Raising a lower bound with T1 and T2 operators, a few at a time: 6 electrons in 5 orbitals of diaminocarbene with its N1–C–N3 angle at 135°

Diaminocarbene (CH₄N₂, SMILES N[C]N, with its heavy atoms numbered from the left), with its N1–C–N3 angle set to 135°. Bond lengths in Å: N1–C, C–N3 1.33. We keep 6 electrons in 5 localized RHF/6-31G orbitals, and freeze the other 18. Filled in the mean field: 1 = σ(C–N3), 2 = π(C–N3), 3 = sp(C). Empty: 4 = π*(N1–C–N3), 5 = σ*(C–N3).

Let a_p and b_p remove an up and a down electron from orbital p, and E_pq = a_p†a_q + b_p†b_q. Then H = Σ h_pq E_pq + ½ Σ (pq|rs) (E_pq E_rs − δ_qr E_ps) is defined by these rounded integrals, with h_pq = h_qp and (pq|rs) = (qp|rs) = (rs|pq). Any others are set to zero. That can drop small repulsion integrals, apart from their mean field, which we add to h. With that and the rounding, this H is only a model of the active space. Energies are in millihartree.
h11 = −3699, h22 = −2770, h33 = −2485, h44 = −2312, h55 = −2417, h13 = −115, h15 = 81, h24 = −38, h35 = −117
(11|11) = 794, (11|22) = 568, (11|33) = 441, (11|44) = 495, (11|55) = 714, (22|22) = 593, (22|33) = 326, (22|44) = 394, (22|55) = 532, (33|33) = 638, (33|44) = 496, (33|55) = 479, (44|44) = 540, (44|55) = 521, (55|55) = 702
(12|12) = 63, (13|13) = 21, (14|14) = 24, (15|15) = 165, (23|23) = 7, (24|24) = 73, (25|25) = 27, (34|34) = 50, (35|35) = 31, (45|45) = 39
(11|13) = −2, (11|15) = −52, (11|24) = 28, (11|35) = 36, (22|13) = −3, (22|15) = −105, (22|24) = 96, (22|35) = 29, (33|13) = 29, (33|15) = 88, (33|24) = −68, (33|35) = 2, (44|13) = 10, (44|15) = 67, (44|24) = −53, (44|35) = 5, (55|15) = −17, (55|24) = 13, (55|35) = 23
(12|14) = −6, (12|23) = 3, (12|25) = −23, (12|34) = −18, (12|45) = −36, (13|15) = 12, (13|24) = −8, (13|35) = 18, (14|23) = −7, (14|25) = −17, (14|34) = 17, (14|45) = 21, (15|24) = −84, (15|35) = −13, (23|25) = 5, (23|34) = −17, (23|45) = −6, (24|35) = 8, (25|34) = −5, (34|45) = 21

E₀ is the lowest energy of this finite-basis H for 6 electrons with total spin 0. ⟨H⟩ is linear in the moments γ_pq = ⟨E_pq⟩ and Γ(pq|rs) = ⟨E_pq E_rs⟩ − δ_qr γ_ps, the spin-free one- and two-electron reduced density matrices (RDMs). As H is real, we can take the state to be real, with γ_pq = γ_qp and Γ(pq|rs) = Γ(rs|pq) = Γ(qp|sr). Minimizing ⟨H⟩ over all values of the moments that meet a chosen set of necessary conditions is a semidefinite program, and gives a lower bound (the variational 2-RDM method, or bootstrap).

Our operators are the excitations E_pq, the triplet excitations M_pq = √6 b_p†a_q, the singlet pairs S_pq = b_q a_p + b_p a_q, the triplet pairs T_pq = √6 a_q a_p, the hole pairs S† and T†, and c_p = √2 a_p and c†. The square roots only clear fractions. Averaging a state over all directions of its spin leaves γ and Γ unchanged, so we always do so, for trial states too. Then γ and Γ determine the averages of our operators' products, through ⟨a_p†a_q⟩ = γ_pq/2, ⟨a_p†b_r†b_s a_q⟩ = [2Γ(pq|rs) + Γ(ps|rq)]/6 and ⟨a_p†a_r†a_s a_q⟩ = [Γ(pq|rs) − Γ(ps|rq)]/6, and the same with a and b exchanged.

The N-representability conditions that we impose are:
- Sum rules, two for the number of electrons and one for the total spin: Σ γ_pp = 6, Σ_r Γ(pq|rr) = 5γ_pq and Σ_r Γ(pr|rq) = −γ_pq.
- The square O†O has ⟨O†O⟩ ≥ 0 for every real combination O of the operators in a chosen basis, so that their moment matrix ⟨A†B⟩ is positive semidefinite. It has a block for each type of operator, and the constant 1 counts as type E. Complete blocks give the P (S, T), Q (S†, T†) and G (E, M) conditions.

For a cubic operator O, the three-body terms cancel in the anticommutator {O†, O} = O†O + OO†, which we take as its square. So ⟨{O†, O}⟩ ≥ 0 is one more condition on the same moments (Erdahl). Cubic operators in the basis get blocks of their own, with entries ⟨{A†, B}⟩. The blocks Ec and Ma hold the products E_pq c_r (spin 1/2) and M_pq a_r (spin 3/2), and if complete they give the T2 condition. Sc and Ta hold S_pq c_r (spin 1/2) and T_pq a_r (spin 3/2), and give T1. Not all are independent, as S_pq c_r + S_qr c_p + S_rp c_q = 0. As in the T2′ condition, block Ec can also take linear operators L′ and L″, through ⟨(O + L′)†(O + L′) + (O + L″)(O + L″)†⟩ ≥ 0. We still write this as ⟨{O†, O}⟩, counting L′ and L″ among O's terms and marking them, as in c1′ and c1″.

This H is small enough to diagonalize, so we do that first. To make a trial state, we take the main kets of the exact lowest state, and optimize and round their amplitudes. This trial state, which we don't normalize, gives an upper bound. In its kets, pq creates the singlet pair a_p†b_q† + a_q†b_p†, and pp creates a_p†b_p†.
ψ = 1000|11 22 33⟩ − 75|11 22 44⟩ − 63|11 33 44⟩ − 61|22 33 55⟩ − 37|11 24 33⟩ + 32|15 24 33⟩ − 16|11 22 55⟩ − 14|11 33 55⟩ − 12|12 33 45⟩ − 10|13 22 55⟩ − 10|22 33 44⟩ + 9|11 22 35⟩ − 9|11 24 35⟩ + 9|15 33 44⟩ + 6|13 22 44⟩ + 5|11 25 34⟩ + 5|22 44 55⟩ + 5|33 44 55⟩ − 3|11 35 44⟩ + 3|11 44 55⟩ − 3|24 33 55⟩ + 2|11 24 55⟩ − 2|15 22 33⟩ − 2|15 22 44⟩
Its energy is U ≈ −10757.802, and its correlation energy, counted from its first ket, is 33. The orbitals hold 1.99, 1.98, 1.99, 0.03 and 0.02 electrons, each rounded separately. By the gap we mean U minus the lower bound, and by a gain or loss a rise or fall of the lower bound. We also use E₀ to judge our progress and decide when to stop.

We start with every linear and quadratic operator in the basis. The bound is then −10758.873.

At each step we look for single operators or small groups that would rule out the current minimizer, and shortlist them, mainly by cheap estimates that use ψ. We try each candidate by solving again, and keep the one that raises the bound most per operator. Those that we show or work through are picked afterwards: the winner, and a sample that favours large gains and violations. Choices are made before rounding, and ties or very near ties are broken arbitrarily. Gains, losses and computed bounds follow from the rounded gaps, so a very small gain or loss shows as zero. Moments, matrix entries, weights and other diagnostics are each rounded from unrounded values, so they can disagree in the last digits, or show as zero when small. Numbers are computed in floating point unless they are called proved. Proved bounds are rounded outwards, and the windows between them come from the printed numbers, as do percentages. By the minimizer we mean the optimal moments, taken near their analytic centre if they aren't unique.

The dual solution is a certificate: it writes ⟨H⟩ as the bound plus nonnegative terms, such as weighted squares. A term's slack is its value in ψ, so the slacks add up to the gap and show where the bound, or ψ, falls short. In a tight certificate, an operator's square can therefore have a large weight only if the operator nearly annihilates ψ. A certificate's split into squares isn't unique, so squares that we quote in different places can come from different splits.

Step 1. The gap is 1.071. We try 24 candidates, and show 7.
Terms with most slack, taking at most one from each block: the square of E15 − 0.4 E24 + 0.2 E33 − 0.3 + … with weight 524 has 0.22; the square of T34† + 0.33 T14† − 0.1 T25† + 0.04 T12† + … with weight 88 has 0.11; the square of M14 − 0.96 M45 + 0.86 M34 + 0.81 M21 + … with weight 8.6 has 0.09.
The off-diagonal moments that lower the minimizer's energy most, relative to ψ, are Γ(15|15) = −0.126 (−0.120 in ψ; coefficient 165 in ⟨H⟩, counting every term with this moment), Γ(15|24) = 0.152 (0.148 in ψ; coefficient −168 in ⟨H⟩), Γ(35|35) = −0.053 (−0.032 in ψ; coefficient 31 in ⟨H⟩) and Γ(22|24) = −0.0748 (−0.0727 in ψ; coefficient 192 in ⟨H⟩).
Gains from some candidates: M13a5, M31a5 and M33a5 → 0.019; M21a5 and M51a2 → 0.004; M41a5 and M51a4 → 0.003; S11c5 and S13c5 → 0.015; S11c5, S15c3 and S33c5 → 0.048; S11c5, S24c1 and S33c5 → 0.017; S33c1 and S55c1 → 0.003.
A larger group can help where its members can't. So when progress is slow, we may also add many of a block's operators at once, and repeatedly drop those that the certificate needs least. Of the groups along the way that are small enough for one step (never over 14) and keep over 15% of the gain that the pruning starts with, we take the one that gains most per operator. Blocks that are hardly violated or lack fewer than four operators are left out. A dash means that the operators added gain too little to be worth pruning, or that pruning left no such group. In block Ec the pruning starts from only 64 of the missing operators.
block | lowest eigenvalue if complete | missing operators | gain from all | group left by pruning | its gain | per operator
Ec | −0.0077 | 135 | 1.018 | E11c3, E11c5, E14c2, E21c2, E22c5, E24c1, E24c3, E24c5, E25c2, E33c5, E34c2, E44c5, c5′, c5″ | 0.088 | 0.0063
Ma | −0.0071 | 50 | 0.815 | M11a2, M11a4, M12a5, M13a4, M14a5, M21a3, M23a5, M31a4, M41a3, M41a5, M42a4, M52a3, M53a4, M54a5 | 0.496 | 0.035
Sc | −0.010 | 50 | 0.647 | S11c5, S22c3, S22c5, S24c5, S33c1, S33c5, S35c1, S44c1, S44c3, S44c5, S55c1 | 0.252 | 0.023
We keep M11a2, M11a4, M12a5, M13a4, M14a5, M21a3, M23a5, M31a4, M41a3, M41a5, M42a4, M52a3, M53a4 and M54a5.

In tables, O combines the new operators, and perhaps some already in the basis, so that its square has a negative average at the minimizer.

Step 2. The gap is 0.575. We try 22 candidates, and show 7.
Terms with most slack: the square of E15 − 0.51 E24 + 0.15 E33 + 0.13 E44 + … with weight 425 has 0.19; the square of M13a4 − 0.34 M41a5 + 0.31 M31a4 + 0.31 M54a5 + … with weight 86 has 0.06.
The minimizer has γ44 = 0.0304 (0.0289 in ψ) and γ55 = 0.0164 (0.0157 in ψ). For A = S45c1 and B = S15c4,
⟨{A†, A}⟩ = 4 − 2γ11 − 2γ44 − 2γ55 + Γ(11|44) + Γ(11|55) + 2Γ(44|55) + 2Γ(45|54) = 0.01281
⟨{A†, B}⟩ = −2 + γ11 + γ44 + γ55 − Γ(11|55) + Γ(14|41) − Γ(15|51) − Γ(44|55) − Γ(45|54) = −0.01797, ⟨{B†, B}⟩ = 4 − 2γ11 − 2γ44 − 2γ55 + Γ(11|44) + 2Γ(11|55) + 2Γ(15|51) + Γ(44|55) = 0.02490
So O = A + 0.7B has ⟨{O†, O}⟩ = −0.00015, against 0.00043 in ψ.
Adding S15c4 and S45c1 gains 0.002, though neither helps alone.
Other candidates:
add | O | ⟨{O†, O}⟩ | in ψ | gain
M22a4, M32a5, M34a5 | M22a4 + 0.7 M32a5 − 0.6 M31a4 + 0.5 M54a5 + 0.05 M41a3 − 0.03 M34a5 | −0.0019 | 0.0013 | 0.128
M32a3 | M42a4 + 0.6 M32a3 + 0.4 M11a2 − 0.1 M53a4 + 0.01 M52a3 | −0.00075 | 0.00072 | 0.043
M32a5 | M42a4 + 0.4 M11a2 + 0.4 M31a4 − 0.3 M32a5 − 0.03 M41a3 | −0.0014 | 0.0015 | 0.047
M33a4 | M54a5 − 0.7 M33a4 − 0.54 M12a5 − 0.16 M11a2 − 0.1 M23a5 + 0.02 M14a5 | −0.00045 | 0.00030 | 0.041
M52a5 | M11a2 + 0.8 M42a4 − 0.5 M52a5 | −0.00072 | 0.0011 | 0.043
S13c4, S14c5, S45c1 | S14c5 − 0.4 S45c1 + 0.1 S13c4 | −0.00070 | 0.00083 | 0.007
We keep M32a5, which takes two electrons from π(C–N3) and σ*(C–N3) and puts one into sp(C). Since M32a5 puts an electron into the nearly full sp(C), and its adjoint puts an electron into the nearly full π(C–N3), both nearly annihilate ψ, and its square averages to only 0.045 there. The new certificate has M32a5 in the square of M13a4 + 0.57 M42a4 + 0.46 M31a4 − 0.21 M32a5 + …, with weight 53, and its cross terms with M32a5 supply 25 of the coefficient 42 of Γ(34|45) in ⟨H⟩.

Step 3. The gap is 0.528. We try 23 candidates, and show 8.
The minimizer has γ44 = 0.0304 (0.0289 in ψ) and Γ(14|41) = −0.0284 (−0.0276 in ψ; coefficient 24 in ⟨H⟩). For A = S14c5 and B = S15c4,
⟨{A†, A}⟩ = 4 − 2γ11 − 2γ44 − 2γ55 + 2Γ(11|44) + Γ(11|55) + 2Γ(14|41) + Γ(44|55) = 0.00193
⟨{A†, B}⟩ = −2 + γ11 + γ44 + γ55 − Γ(11|44) − Γ(11|55) − Γ(14|41) − Γ(15|51) + Γ(45|54) = −0.00711, ⟨{B†, B}⟩ = 4 − 2γ11 − 2γ44 − 2γ55 + Γ(11|44) + 2Γ(11|55) + 2Γ(15|51) + Γ(44|55) = 0.0247
So O = A + 0.3B has ⟨{O†, O}⟩ = −0.00011, against 0.00043 in ψ.
Adding S14c5 and S15c4 gains 0.001.
Other candidates:
add | O | ⟨{O†, O}⟩ | in ψ | gain
M13a5, M31a5, M33a5 | M31a5 + 0.7 M33a5 + 0.3 M13a5 | −0.0010 | 0.0025 | 0.004
M21a5 | M21a5 − 0.5 M11a4 + 0.5 M12a5 − 0.1 M23a5 − 0.02 M14a5 | −0.00088 | 0.00039 | 0.037
M22a4 | M11a4 + 0.9 M22a4 − 0.55 M12a5 − 0.1 M23a5 − 0.1 M31a4 + 0.02 M14a5 | −0.00049 | 0.00075 | 0.044
M31a2 | M42a4 + 0.6 M11a2 + 0.4 M41a5 + 0.3 M21a3 + 0.2 M31a2 − 0.015 M41a3 | −0.00017 | 0.0012 | 0.018
M33a4 | M11a4 − 0.9 M33a4 − 0.8 M12a5 − 0.4 M13a4 − 0.3 M31a4 + 0.04 M14a5 | −0.00079 | 0.0017 | 0.044
M34a5 | M54a5 − 0.5 M12a5 + 0.2 M32a5 + 0.1 M13a4 + 0.02 M14a5 − 0.02 M34a5 | −0.00023 | 0.00058 | 0.049
S12c3, S14c5, S45c1 | S14c5 − 0.4 S45c1 + 0.01 S12c3 | −0.00089 | 0.00028 | 0.013
We keep M34a5, which takes two electrons from π*(N1–C–N3) and σ*(C–N3) and puts one into sp(C).

Step 4. The gap is 0.479. We try 21 candidates, and show 11.
(a) The minimizer has Γ(11|24) = −0.1381 (−0.1350 in ψ; coefficient 56 in ⟨H⟩). For A = M21a5, B = M41a5, C = M12a5 and D = M21a3,
⟨{A†, A}⟩ = 3γ22 − 2Γ(11|22) + Γ(11|55) − Γ(12|21) − Γ(15|51) − 2Γ(22|55) − Γ(25|52) = 0.00211
⟨{A†, B}⟩ = 3γ24 − 2Γ(11|24) − Γ(12|41) − 2Γ(24|55) − Γ(25|54) = 0.00052, ⟨{B†, B}⟩ = 3γ44 − 2Γ(11|44) + Γ(11|55) − Γ(14|41) − Γ(15|51) − 2Γ(44|55) − Γ(45|54) = 0.0054
⟨{A†, C}⟩ = −3Γ(12|12) = −0.00920, ⟨{B†, C}⟩ = −3Γ(12|14) = 0.0017, ⟨{C†, C}⟩ = 3γ11 − 2Γ(11|22) − 2Γ(11|55) − Γ(12|21) − Γ(15|51) + Γ(22|55) − Γ(25|52) = 0.0556
⟨{A†, D}⟩ = Γ(11|35) − Γ(13|51) − 2Γ(22|35) − Γ(23|52) = 0.00410, ⟨{B†, D}⟩ = −Γ(23|54) − 2Γ(24|53) = −0.0067, ⟨{C†, D}⟩ = 0, ⟨{D†, D}⟩ = 3γ22 − 2Γ(11|22) + Γ(11|33) − Γ(12|21) − Γ(13|31) − 2Γ(22|33) − Γ(23|32) = 0.0418
So O = A − 0.3B + 0.2C − 0.15D has ⟨{O†, O}⟩ = −0.00027, against 0.00072 in ψ.
Adding M21a5 gains 0.036.
(b) The minimizer has γ44 = 0.0305 (0.0289 in ψ) and Γ(45|54) = −0.0018 (−0.0008 in ψ; coefficient 39 in ⟨H⟩). For A = S45c3, B = S14c3 and C = S12c3,
⟨{A†, A}⟩ = 4 − 2γ33 − 2γ44 − 2γ55 + Γ(33|44) + Γ(33|55) + 2Γ(44|55) + 2Γ(45|54) = 0.0134
⟨{A†, B}⟩ = −2γ15 + 2Γ(14|45) + Γ(15|33) + 2Γ(15|44) = −0.0107, ⟨{B†, B}⟩ = 4 − 2γ11 − 2γ33 − 2γ44 + Γ(11|33) + 2Γ(11|44) + 2Γ(14|41) + Γ(33|44) = 0.02
⟨{A†, C}⟩ = 2Γ(14|25) + 2Γ(15|24) = 0.2342, ⟨{B†, C}⟩ = −2γ24 + 2Γ(11|24) + 2Γ(12|41) + Γ(24|33) = −0.137, ⟨{C†, C}⟩ = 4 − 2γ11 − 2γ22 − 2γ33 + 2Γ(11|22) + Γ(11|33) + 2Γ(12|21) + Γ(22|33) = 3.92
So O = A + 0.1B − 0.06C has ⟨{O†, O}⟩ = −0.00089, against 0.00057 in ψ.
Adding S12c3, S14c3 and S45c3 gains 0.012, though none of them helps alone.
Gains from other candidates: M12a3 → 0.007; M13a5, M31a3 and M31a5 → 0.000; M13a5, M31a5 and M33a5 → 0.003; M22a4 → 0.032; M33a4 → 0.032; M51a2 → 0.027; M51a4 → 0.018; S12c3, S14c5 and S45c3 → 0.007; S12c3 and S45c3 → 0.005.
We keep M21a5, which takes two electrons from σ(C–N3) and σ*(C–N3) and puts one into π(C–N3). Since M21a5 takes an electron from the nearly empty σ*(C–N3), and its adjoint puts an electron into the nearly full σ(C–N3), both nearly annihilate ψ, and its square averages to only 0.0025 there. The new certificate has M21a5 in the square of M21a5 + 0.81 M13a4 + 0.31 M12a5 − 0.19 M41a5 + …, with weight 46, and its cross terms with M21a5 supply 35 of the coefficient 56 of Γ(11|24) in ⟨H⟩.

Step 5. The gap is 0.443. We try 19 candidates, and show 6.
Slack in each block or other part of the certificate, leaving out any that rounds to zero: E 0.247, M 0.028, S 0.013, S† 0.044, T† 0.015, Ma 0.096.
(a) The minimizer has Γ(22|44) = 0.0339 (0.0321 in ψ). For A = M22a4, B = M11a4, C = M23a5 and D = M52a3,
⟨{A†, A}⟩ = 3γ22 − 3Γ(22|22) − Γ(22|44) − 2Γ(24|42) = 0.00203
⟨{A†, B}⟩ = −Γ(11|22) − 2Γ(12|21) = −0.00704, ⟨{B†, B}⟩ = 3γ11 − 3Γ(11|11) − Γ(11|44) − 2Γ(14|41) = 0.0252
⟨{A†, C}⟩ = Γ(23|45) − Γ(25|43) = 0.0028, ⟨{B†, C}⟩ = 0, ⟨{C†, C}⟩ = 3γ22 − 2Γ(22|33) − 2Γ(22|55) − Γ(23|32) − Γ(25|52) + Γ(33|55) − Γ(35|53) = 0.048
⟨{A†, D}⟩ = −Γ(24|35) − 2Γ(25|34) = −0.025, ⟨{B†, D}⟩ = 0, ⟨{C†, D}⟩ = 3Γ(25|25) = −0.10, ⟨{D†, D}⟩ = 3γ55 + Γ(22|33) − 2Γ(22|55) − Γ(23|32) − Γ(25|52) − 2Γ(33|55) − Γ(35|53) = 5.88
So O = A + 0.3B − 0.05C + 0.003D has ⟨{O†, O}⟩ = −0.00015, against 0.00014 in ψ.
Adding M22a4 gains 0.034.
(b) The minimizer has γ44 = 0.0306 (0.0289 in ψ) and Γ(45|54) = −0.0018 (−0.0008 in ψ; coefficient 39 in ⟨H⟩). For A = S45c3, B = S14c3 and C = S12c3,
⟨{A†, A}⟩ = 4 − 2γ33 − 2γ44 − 2γ55 + Γ(33|44) + Γ(33|55) + 2Γ(44|55) + 2Γ(45|54) = 0.01347
⟨{A†, B}⟩ = −2γ15 + 2Γ(14|45) + Γ(15|33) + 2Γ(15|44) = −0.0105, ⟨{B†, B}⟩ = 4 − 2γ11 − 2γ33 − 2γ44 + Γ(11|33) + 2Γ(11|44) + 2Γ(14|41) + Γ(33|44) = 0.025
⟨{A†, C}⟩ = 2Γ(14|25) + 2Γ(15|24) = 0.2328, ⟨{B†, C}⟩ = −2γ24 + 2Γ(11|24) + 2Γ(12|41) + Γ(24|33) = −0.137, ⟨{C†, C}⟩ = 4 − 2γ11 − 2γ22 − 2γ33 + 2Γ(11|22) + Γ(11|33) + 2Γ(12|21) + Γ(22|33) = 3.92
So O = A + 0.1B − 0.06C has ⟨{O†, O}⟩ = −0.00056, against 0.00057 in ψ.
Adding S12c3, S14c3 and S45c3 gains 0.007, though none of them helps alone.
Gains from other candidates: M13a5, M31a5 and M33a5 → 0.002; M31a2 → 0.008; M33a4 → 0.034; M51a2 → 0.028.
We keep M22a4, which takes two electrons from π(C–N3) and π*(N1–C–N3) and puts one into π(C–N3).

Step 6. The gap is 0.409. We try 22 candidates, and show 7.
Terms with most slack: the square of E15 − 0.51 E24 + 0.2 E33 − 0.3 + … with weight 426 has 0.19; the square of M13a4 + 0.66 M11a4 + 0.41 M31a4 + 0.37 M21a5 + … with weight 85 has 0.05.
(a) The minimizer has Γ(44|44) = 0.0208 (0.0196 in ψ) and Γ(14|41) = −0.0288 (−0.0276 in ψ; coefficient 24 in ⟨H⟩). For A = M42a4, B = M11a2 and C = M32a3,
⟨{A†, A}⟩ = 3γ44 − Γ(22|44) − 2Γ(24|42) − 3Γ(44|44) = 0.00209
⟨{A†, B}⟩ = Γ(11|44) + 2Γ(14|41) = −0.00500, ⟨{B†, B}⟩ = 3γ11 − 3Γ(11|11) − Γ(11|22) − 2Γ(12|21) = 0.01348
⟨{A†, C}⟩ = −Γ(33|44) − 2Γ(34|43) = −0.00165, ⟨{B†, C}⟩ = Γ(11|33) + 2Γ(13|31) = 0.00079, ⟨{C†, C}⟩ = 3γ33 − Γ(22|33) − 2Γ(23|32) − 3Γ(33|33) = 0.0048
So O = A + 0.4B + 0.28C has ⟨{O†, O}⟩ = −0.00012, against 0.00051 in ψ.
Adding M32a3 gains 0.022.
(b) The minimizer has Γ(14|41) = −0.0288 (−0.0276 in ψ; coefficient 24 in ⟨H⟩) and Γ(44|44) = 0.0208 (0.0196 in ψ). For A = M42a4, B = M11a2 and C = M52a5,
⟨{A†, A}⟩ = 3γ44 − Γ(22|44) − 2Γ(24|42) − 3Γ(44|44) = 0.00209
⟨{A†, B}⟩ = Γ(11|44) + 2Γ(14|41) = −0.00500, ⟨{B†, B}⟩ = 3γ11 − 3Γ(11|11) − Γ(11|22) − 2Γ(12|21) = 0.01348
⟨{A†, C}⟩ = −Γ(44|55) − 2Γ(45|54) = −0.00544, ⟨{B†, C}⟩ = Γ(11|55) + 2Γ(15|51) = 0.01770, ⟨{C†, C}⟩ = 3γ55 − Γ(22|55) − 2Γ(25|52) − 3Γ(55|55) = 0.0255
So O = A + 0.9B − 0.4C has ⟨{O†, O}⟩ = −0.00030, against 0.00089 in ψ.
Adding M52a5 gains 0.022.
Gains from other candidates: M13a5, M31a3 and M31a5 → 0.001; M51a2 → 0.022; S12c3, S14c5 and S45c1 → 0.007; S14c5 and S15c4 → 0.000; S14c5, S45c1 and S45c3 → 0.004.
We keep M32a3, which takes two electrons from π(C–N3) and sp(C) and puts one into sp(C).

Step 7. The gap is 0.387. We try 14 candidates, and show 4.
add | O | ⟨{O†, O}⟩ | in ψ | gain
M21a4, M22a5, M24a5 | M22a5 − 0.7 M21a4 − 0.04 M24a5 | −0.00011 | 0.00073 | 0.001
M51a2 | (no short one found with round coefficients and a sizeable violation) | – | – | 0.020
S12c3, S14c3, S45c3 | S45c3 + 0.1 S14c3 − 0.054 S12c3 | −0.00021 | 0.00035 | 0.002
S12c3, S14c5, S45c1 | S14c5 − 0.4 S45c1 + 0.013 S12c3 | −0.000049 | 0.00027 | 0.000
We keep M51a2, which takes two electrons from σ(C–N3) and π(C–N3) and puts one into σ*(C–N3).

Step 8. The gap is 0.367. We try 16 candidates, and show 7.
Gains from some candidates: M12a3 → 0.006; M21a4, M22a5 and M24a5 → 0.001; M31a2 → 0.001; M43a5 → 0.002; M51a4 → 0.008; S12c3, S14c3 and S45c3 → 0.003; S12c3, S14c5 and S45c1 → 0.001.
We again add many operators at once and prune them. In block Ec the pruning starts from only 64 of the missing operators.
block | lowest eigenvalue if complete | missing operators | gain from all | group left by pruning | its gain | per operator
Ec | −0.0027 | 135 | 0.314 | E11c4, E14c1, E15c2, E15c4, E22c2, E32c3, E34c3, E42c2, E42c4, E44c4, c4′, c4″ | 0.008 | 0.0007
Ma | −0.0026 | 30 | 0.111 | M12a3, M21a4, M22a5, M23a4, M24a5, M31a5, M32a4, M42a3, M42a5, M44a5, M51a3, M51a4 | 0.080 | 0.0067
Sc | −0.0024 | 50 | 0.096 | S11c5, S22c5, S24c5, S33c1, S35c1, S44c1, S44c3, S44c5, S55c1 | 0.033 | 0.0037
We keep M51a4, which takes two electrons from σ(C–N3) and π*(N1–C–N3) and puts one into σ*(C–N3).

Step 9. The gap is 0.359. We try 17 candidates.
As a check, we then solve for each operator not yet in block Ma, with these gains: M11a3 → 0.000; M11a5 → 0.000; M12a3 → 0.007; M12a4 → 0.000; M13a5 → 0.000; M21a2 → 0.000; M21a4 → 0.000; M22a3 → 0.000; M22a5 → 0.000; M23a4 → 0.000; M24a5 → 0.000; M31a2 → 0.002; M31a3 → 0.000; M31a5 → 0.000; M32a4 → 0.000; M33a4 → 0.000; M33a5 → 0.000; M41a2 → 0.000; M41a4 → 0.000; M42a3 → 0.000; M42a5 → 0.000; M43a4 → 0.000; M43a5 → 0.002; M44a5 → 0.000; M51a3 → 0.000; M51a5 → 0.000; M52a4 → 0.000; M52a5 → 0.000; M53a5 → 0.000.
The best of these is also the best of our candidates. We keep M12a3, which takes two electrons from π(C–N3) and sp(C) and puts one into σ(C–N3). The new certificate has M12a3 in the square of M42a4 + 0.85 M32a3 + 0.66 M11a4 − 0.35 M12a5 + 0.24 M12a3 + …, with weight 32, and its cross terms with M12a3 supply 5.3 of the coefficient 24 of Γ(13|51) in ⟨H⟩.

Step 10. The gap is 0.352. We try 15 candidates, and show 6.
Gains from some candidates: M43a5 → 0.005; S12c3, S14c3 and S45c3 → 0.008; S12c3, S34c5 and S45c3 → 0.001; S12c3 and S45c3 → 0.000; S14c5, S15c4 and S35c4 → 0.000; S14c5, S35c4 and S45c1 → 0.000.
We again add many operators at once and prune them. In block Ec the pruning starts from only 64 of the missing operators.
block | lowest eigenvalue if complete | missing operators | gain from all | group left by pruning | its gain | per operator
Ec | −0.0026 | 135 | 0.299 | – | – | –
Ma | −0.0025 | 28 | 0.096 | M21a4, M22a5, M23a4, M24a5, M31a5, M32a4, M42a3, M42a5, M44a5, M51a3 | 0.065 | 0.0065
Sc | −0.0022 | 50 | 0.089 | S23c1, S25c1, S33c2, S35c4, S44c2, S45c1, S55c2, S55c4 | 0.015 | 0.0019
We keep M21a4, M22a5, M23a4, M24a5, M31a5, M32a4, M42a3, M42a5, M44a5 and M51a3.

Step 11. The gap is 0.287. We try 23 candidates, and show 5.
Slack by part: E 0.194, M 0.014, S 0.008, S† 0.015, T† 0.002, Ma 0.054.
Terms with most slack: the square of E15 − 0.38 E24 + 0.17 E33 − 0.22 + … with weight 509 has 0.18.
Gains from some candidates: M11a3, M41a4 and M51a5 → 0.008; M11a3 and M51a5 → 0.006; M11a5 → 0.003; M31a2 → 0.005; S12c3, S14c3 and S45c3 → 0.002.
We again add many operators at once and prune them. In block Ec the pruning starts from only 64 of the missing operators.
block | lowest eigenvalue if complete | missing operators | gain from all | group left by pruning | its gain | per operator
Ec | −0.0011 | 135 | 0.234 | – | – | –
Ma | −0.00051 | 18 | 0.031 | M22a3, M31a2, M41a2, M41a4, M51a5, M52a4 | 0.020 | 0.0033
Sc | −0.00086 | 50 | 0.027 | S22c5, S33c1, S44c1, S44c3, S44c5, S45c2, S55c1 | 0.004 | 0.0006
We keep M31a2, which takes two electrons from σ(C–N3) and π(C–N3) and puts one into sp(C).

Step 12. The gap is 0.282. We try 22 candidates, and show 3.
add | O | ⟨{O†, O}⟩ | in ψ | gain
M11a3, M51a5 | M51a5 − 0.89 M22a5 + 0.63 M21a4 − 0.32 M11a3 + 0.24 M42a5 + 0.03 M24a5 | −0.00021 | 0.00068 | 0.008
M33a5 | M31a5 − 0.9 M32a4 + 0.7 M33a5 + 0.2 M23a4 + 0.076 M42a3 − 0.026 M51a3 | −0.00014 | 0.00012 | 0.003
S12c3, S14c3, S45c3 | S45c3 + 0.2 S14c3 − 0.05 S12c3 | −0.00026 | 0.00030 | 0.002
We keep M11a3 and M51a5.

With 35 operators added, the bound is −10758.076 and the gap is 0.274. We stop here, after trying two more steps and undoing them, because they gain little per operator. The first one's best candidate, M21a2, would gain only 0.003. Adding many operators at once and pruning them gives no better small group.

Gains from completing one block: Ec → 0.221; Ma → 0.018; Sc → 0.022; Ta → 0.000.
Completing every cubic block would leave a gap of 0.052.

To see which of the first 11 choices still matter, we take each out of the final basis in turn:
operators | gain when added | loss if removed now
M11a2, M11a4, M12a5, M13a4, M14a5, M21a3, M23a5, M31a4, M41a3, M41a5, M42a4, M52a3, M53a4, M54a5 | 0.496 | 0.527
M32a5 | 0.047 | 0.021
M34a5 | 0.049 | 0.011
M21a5 | 0.036 | 0.019
M22a4 | 0.034 | 0.018
M32a3 | 0.022 | 0.012
M51a2 | 0.020 | 0.016
M51a4 | 0.008 | 0.015
M12a3 | 0.007 | 0.016
M21a4, M22a5, M23a4, M24a5, M31a5, M32a4, M42a3, M42a5, M44a5, M51a3 | 0.065 | 0.075
M31a2 | 0.005 | 0.007

A cheaper search takes the candidate with the highest score per operator at each step, without trying the others. Let −v be the lowest eigenvalue that the candidate's block would have at the minimizer, and s the average in ψ of that eigenvector's square. To offset the factors √6, we divide the violations in blocks Ma and Ta by 1.5 before comparing them. From the same start, each score picks up to 14 operators, and stops sooner if it finds no candidate that fits. These are its picks, and the gap after each:
By the violation v: S11c5, S15c3 and S33c5 → 1.023; S23c4, S25c4 and S44c3 → 0.979; S22c3 → 0.948; S35c1 → 0.915; S22c5 → 0.883; S22c1, S24c1 and S44c5 → 0.846; S33c1 and S55c1 → 0.823.
By the relative violation v/(v + s): M12a4 and M21a4 → 1.069; M23a4 → 1.066; M21a2 → 1.065; M42a5 → 1.057; M32a4 → 1.043; M41a2 → 1.014; M22a3 → 0.986; M41a4 → 0.902; M11a5 → 0.884; M31a5 → 0.839; M13a5 → 0.733; M31a3 → 0.709; M11a3 → 0.641.
By their product v²/(v + s): S11c5, S15c3 and S33c5 → 1.023; S23c4, S24c1, S25c4 and S44c3 → 0.958; S22c3, S44c1 and S55c3 → 0.905; S44c5 → 0.882; S22c5, S24c5 and S33c1 → 0.828.
The search above, which also added many operators at once and pruned them, left 0.575 after 14 operators.

The sum-of-squares certificate for the conditions that we chose, rounded to rational numbers and verified in exact arithmetic, proves E₀ ≥ −10758.076. These are some of its main squares:
weight | operator | slack
495 | E15 − 0.4 E24 + 0.16 E33 − 0.19 + … | 0.181
96 | M13a4 + 0.39 M31a4 + 0.36 M11a4 + 0.26 M21a5 + … | 0.018
50 | M11a4 − 0.67 M21a5 − 0.65 M12a5 − 0.44 M54a5 + … | 0.005
45 | M31a5 − 0.73 M32a4 − 0.6 M44a5 − 0.39 M21a4 + … | 0.005
26 | M54a5 − 0.75 M32a3 − 0.54 M12a5 − 0.31 M11a2 + … | 0.005
23 | M22a5 − 0.83 M21a4 − 0.48 M51a5 − 0.26 M44a5 + … | 0.003

With the trial state, we have proved −10758.076 ≤ E₀ ≤ −10757.802, a window of 0.274, or 0.83% of ψ's correlation energy. Our earlier diagonalization gave E₀ ≈ −10757.826, so the lower bound is off by 0.250 and the upper by 0.024.